Extinction rate of a population with dormancy

Each site of an infinite chain is empty (0) or holds a particle (active, A, or dormant, D). Strings of adjacent sites change as follows:
A → 0 at rate 1
A → D at rate 1
D → A at rate 0.25
A0 → AA and 0A → AA at rate 0.25 each
A0 → 0A and 0A → A0 at rate 1 each
Bound the gap α above the empty state: the supremum of the rates at which the mean particle number decays exponentially from every finite start.

Bounds are rounded outwards (lower ones down, upper ones up). Percentages come from the printed bounds.

Let [w] count the occurrences of a pattern w, with * for any site, and let a prime denote the expected rate of change. Empty sites can be eliminated, as in [A0] = [A] − [AA] − [AD]. Then
[A]′ = −1.5[A] + 0.25[D] − 0.5[AA] − 0.25[AD] − 0.25[DA]
[D]′ = [A] − 0.25[D]
[AA]′ = 0.5[A] − 6.5[AA] + 2.5[A*A] − 0.5[AAA] + [AAD] − 2.5[ADA] + [DAA]
[AD]′ = [AA] − 3.25[AD] + 0.25[DD] + 1.25[A*D] − 0.25[AAD] − 1.25[ADD] + [DAD]
[DA]′ = [AA] − 3.25[DA] + 0.25[DD] + 1.25[D*A] − 0.25[DAA] + [DAD] − 1.25[DDA]
[DD]′ = [AD] + [DA] − 0.5[DD]

Lower bounds. These equations need not close. It is enough to find a combination F, at least a multiple of the particle number, with F′ ≤ −γF in every finite configuration; then α ≥ γ.
- F = 7[A] + 10[D] has F′ = −0.5[A] − 0.75[D] − 3.5[AA] − 1.75[AD] − 1.75[DA]. On the configurations A, D, AA, AD, DA, DD, −F′/F is 0.071, 0.075, 0.321, 0.176, 0.176, 0.075. In general −F′ − 0.071F = 0.003[A] + 0.04[D] + 3.5[AA] + 1.75[AD] + 1.75[DA] ≥ 0, so α ≥ 0.071.
- F = 34[A] + 50[D] − 4[AA] − 4[AD] − 4[DA] − 5[DD] = 30[A] + 45[D] + 4[0A] + 5[0D] + [AD] has F′ = −3[A] − 4[D] + [AA] − 0.5[AD] − 0.5[DA] + 0.5[DD] − 10[A*A] − 5[A*D] + 2[AAA] − 3[AAD] + 10[ADA] + 5[ADD] − 5[D*A] − 3[DAA] − 8[DAD] + 5[DDA]. On the configurations A, D, AA, AD, DA, DD, −F′/F is 0.088, 0.080, 0.078, 0.094, 0.094, 0.079. In general −F′ − 0.077F = 0.035[D] + 0.115[0D] + 0.072[AA] + 1.305[AD] + 1.19[DA] + 0.382[0A0] + 10[A0A] + 5[A0D] + 7.618[AAA] + 7.618[AAD] + 5[D0A] + 7.618[DAA] + 7.618[DAD] ≥ 0, so α ≥ 0.077.

Upper bounds. Ending the process once its particles span more than 2 sites only speeds the decay. The shapes A, D, AA, AD, DA, DD then have the generator G = [[−2.5,1,0.5,0,0,0], [0.25,−0.25,0,0,0,0], [2,0,−6.5,1,1,0], [0,1,0.25,−3.5,0,1], [0,1,0.25,0,−3.5,1], [0,0,0,0.25,0.25,−0.5]]. The vector f = (32, 66, 21, 35, 35, 47) has −Gf = (3.5, 8.5, 2.5, 4.25, 4.25, 6) ≤ 0.129f, so α ≤ 0.129. Widths 1, 2, 3, 5, 7 with f optimized give 0.144, 0.128, 0.113, 0.0950, 0.0882 (the last in 2 s).

An F with F′ ≥ −γF likewise gives α ≤ γ. Linear programs over the patterns up to each length, verified in integers, give:
length | α ≥ | α ≤ | seconds
1 | 0.0746 | 0.118 | 0.2
2 | 0.0808 | 0.107 | 0.2
3 | 0.0829 | 0.0964 | 0.3
4 | 0.0836 | 0.0909 | 0.7
5 | 0.0838 | 0.0879 | 9

So 0.0838 ≤ α ≤ 0.0879, a width of 4.7% of the upper bound. Counts of single sites reach 85% of the upper bound.